Ising model on the simple cubic lattice, with J₁, J₂, J₃ and Y

The infinite simple cubic lattice consists of the integer points (x, y, z), with metric R² = x² + y² + z². Each site has a spin σ = ±1, and H = Σ J σᵢσⱼ + Σ Y σᵢσⱼσₖσₗ, counting each pair once, with couplings labelled by symmetry class. Y acts on every image of the tetrahedron (0,0,0), (1,0,0), (0,1,0), (0,0,1) (8 per site).

class | R² | example | pairs per site
1 | 1 | (0,0,0) to (1,0,0) | 3
2 | 2 | (0,0,0) to (1,1,0) | 6
3 | 3 | (0,0,0) to (1,1,1) | 4

Bound the ground-state energy per site, E₀, for (J₁, J₂, J₃, Y) = (3, 1, −1, 1), (3, 1, 1, −1), (−5, 1, 1, −2), (3, 2, −1, −1) and (−3, 1, 1, 1).

With spatial averages C = ⟨σᵢσⱼ⟩ and U = ⟨σᵢσⱼσₖσₗ⟩, the energy per site is E = 3J₁C₁ + 6J₂C₂ + 4J₃C₃ + 8YU. An inequality that holds in every state of a small cluster can be averaged over all the cluster's symmetry images. That makes it a linear constraint on these moments in any configuration, periodic or not. Below, a, b, c, … are the values on a cluster's sites, in order, and brackets give the classes of their pairs. Each step adds a constraint that the last optimum violates, and minimizes E again. The steps were picked from a wider search, with the final certificate known.

For (3, 1, −1, 1), E = 9C₁ + 6C₂ − 4C₃ + 8U. Term by term, E ≥ −27 at the moments (C₁, C₂, C₃, U) = (−1, −1, 1, −1).
On the right triangle a (0,0,0), b (1,0,0), c (0,1,0) [ab, ac in class 1; bc in 2], ⟨(a+b+c)²⟩ = 3 + 4C₁ + 2C₂ ≥ 1, as the sum is odd, so L₁ = 1 + 2C₁ + C₂ ≥ 0. It was −2 at the last optimum; now linear programming gives E ≥ −18 at (0, −1, 1, −1).
On the equilateral triangle a (1,0,0), b (0,1,0), c (0,0,1) [all pairs in class 2], (a+b+c)² ≥ 1 gives L₂ = 1 + 3C₂ ≥ 0. It was −2; now E ≥ −17 at (−1/3, −1/3, 1, −1).
On the tetrahedron a (0,0,0), b (1,0,0), c (0,1,0), d (0,0,1) [ab, ac, ad in 1; bc, bd, cd in 2; abcd in U], ⟨(1−a)(1−b)(1−c)(1−d) + (1+a)(1+b)(1+c)(1+d)⟩ = 2 + 6C₁ + 6C₂ + 2U, so L₃ = 1 + 3C₁ + 3C₂ + U ≥ 0. It was −2; now E ≥ −15 at (−1, 1, 1, −1).
On (0,0,0), (1,1,0), (0,0,1) [ac in 1; ab in 2; bc in 3], (a−b+c)² ≥ 1 gives L₄ = 1 + C₁ − C₂ − C₃ ≥ 0. It was −2; now E ≥ −12 at (0, 0, 1, −1).
The certificate is E + 12 = (5/2)L₃ + (3/2)L₄ + (5/2)(1 − C₃) + (11/2)(1 + U), in which no term is negative. From above, a search of periodic cells suggests σ = −1 only at (0,0,0), with periods (1,1,1), (1,−1,1), (−1,1,1) (4-site cell). Per cell 6 of 12, 12 of 24 and 0 of 16 pairs are antiparallel, which matches the optimum, so E₀ = −12.
Relative to the ordering energy (a uniformly random configuration’s energy minus this one’s), 12, the gap went 125%, 50%, 42%, 25%, 0, and dropping one constraint reopens it to 42% (L₃) or 25% (L₄). For general couplings the multipliers are (J₁ + 2J₂)/2 on L₃, (3J₁ − 6J₂)/2 on L₄, (6J₂ − 3J₁ − 8J₃)/2 on (1 − C₃) and (16Y − J₁ − 2J₂)/2 on (1 + U). Varying J₂ alone, the proof holds for 1/6 ≤ J₂ ≤ 3/2. Below 1/6 the structure is beaten by σ = −1 only where x + y + z ≡ 0 mod 2 (2-site cell, rock-salt order), with moments (−1, 1, −1, −1).

For (3, 1, 1, −1), E = 9C₁ + 6C₂ + 4C₃ − 8U. With L₁ to L₄, E ≥ −17 at (−1/3, −1/3, −1, 1).
On the sites of L₄, (a+b+c)² ≥ 1 gives L₅ = 1 + C₁ + C₂ + C₃ ≥ 0. It was −2/3; now E ≥ −15 at (−1, 1, −1, 1).
On the tetrahedron a (0,0,0), b (1,0,0), c (0,1,0), d (0,0,1), add these lines, whose means follow the arrows:
  ab + ac + ad → 3C₁
  −(bc + bd + cd) → −3C₂
  −3abcd → −3U
Over 2⁴ states the least sum is −3, so L₆ = 1 + C₁ − C₂ − U ≥ 0. It was −2; now E ≥ −43/3 at (−1/3, −1/3, −1/3, 1).
On a (0,0,0), b (0,1,0), c (1,1,0), d (0,0,1), e (1,0,1) [ab, ad, bc, de in 1; ac, ae, bd, ce in 2; be, cd in 3], ⟨(a+b+c+d+e)²⟩ = 5 + 8C₁ + 8C₂ + 4C₃ ≥ 1, so L₇ = 1 + 2C₁ + 2C₂ + C₃ ≥ 0. It was −2/3; now E ≥ −12 at (0, 0, −1, 1).
The certificate is E + 12 = (3/2)L₆ + (15/4)L₇ + (1/4)(1 + C₃) + (13/2)(1 − U). Take σ = −1 only at (0,0,0), (1,0,0), (0,1,0), (0,0,1), with periods (2,0,0), (0,2,0), (0,0,2) (8-site cell). Per cell 12 of 24, 24 of 48 and 32 of 32 pairs are antiparallel, which matches the optimum, so E₀ = −12.
Relative to the ordering energy, 12, the gap went 42%, 25%, 19%, 0, and dropping one constraint reopens it to 25% (L₆) or 19% (L₇). As C₁ = (1/2)L₆ + (1/4)L₇ − (1/4)(1 + C₃) − (1/2)(1 − U), any configuration within ε of E₀ has −ε ≤ C₁ ≤ (1/3)ε.

For (−5, 1, 1, −2), E = −15C₁ + 6C₂ + 4C₃ − 16U. With L₁ to L₇, E ≥ −37 at (1, −1/3, −1, 1).
On the sites of L₁, (b+c−a)² ≥ 1 gives L₈ = 1 − 2C₁ + C₂ ≥ 0. It was −4/3; now E ≥ −29 at (1, 1, −1, 1).
On the sites of L₄, (b+c−a)² ≥ 1 gives L₉ = 1 − C₁ − C₂ + C₃ ≥ 0. It was −2; now E ≥ −27 at (1/3, −1/3, −1, 1).
On the sites of L₃, ⟨(1−a)(1+b)(1+c)(1+d) + (1+a)(1−b)(1−c)(1−d)⟩ = 2 − 6C₁ + 6C₂ − 2U, so L₁₀ = 1 − 3C₁ + 3C₂ − U ≥ 0. It was −2; now E ≥ −21 at (1, 1, 1, 1).
The certificate is E + 21 = 4L₉ + (10/3)L₁₀ + (1 − C₁) + (38/3)(1 − U). Take σ = +1 everywhere. Per cell 0 of 3, 0 of 6 and 0 of 4 pairs are antiparallel, which matches the optimum, so E₀ = −21.
Relative to the ordering energy, 21, the gap went 76%, 38%, 29%, 0, and dropping one constraint reopens it to 38% (L₉) or 29% (L₁₀). For general couplings the multipliers are 4J₃ on L₉, (6J₂ + 4J₃)/3 on L₁₀, −3J₁ − 6J₂ − 8J₃ on (1 − C₁) and (−6J₂ − 4J₃ − 24Y)/3 on (1 − U). Varying Y alone, the proof holds for Y ≤ −5/12.

For (3, 2, −1, −1), E = 9C₁ + 12C₂ − 4C₃ − 8U. With L₁ to L₁₀, E ≥ −19 at (−1/3, −1/3, 1, 1).
The certificate is E + 19 = (9/2)L₁ + (5/2)L₂ + 4(1 − C₃) + 8(1 − U). Take σ = −1 only where y + z ≡ 0 mod 2 (2-site cell). Per cell 4 of 6, 8 of 12 and 0 of 8 pairs are antiparallel, which matches the optimum, so E₀ = −19.
The simpler choice of σ = +1 everywhere has moments (1, 1, 1, 1), so the certificate's nonzero terms are L₁ = 4 and L₂ = 4, and it lies (9/2)·4 + (5/2)·4 = 28 above the lower bound.

For (−3, 1, 1, 1), E = −9C₁ + 6C₂ + 4C₃ + 8U. With L₁ to L₁₀, E ≥ −17 at (1/3, −1/3, −1, −1).
The certificate is E + 17 = (1/2)L₂ + (9/2)L₈ + 4(1 + C₃) + 8(1 + U). Take σ = −1 only where z ≡ 0 mod 2 (2-site cell). Per cell 2 of 6, 8 of 12 and 8 of 8 pairs are antiparallel, which matches the optimum, so E₀ = −17.
As C₁ = 1/3 + (1/6)L₂ − (1/2)L₈, any configuration within ε of E₀ has 1/3 − (1/9)ε ≤ C₁ ≤ 1/3 + (1/3)ε.

The searches whose results were kept took 1 s.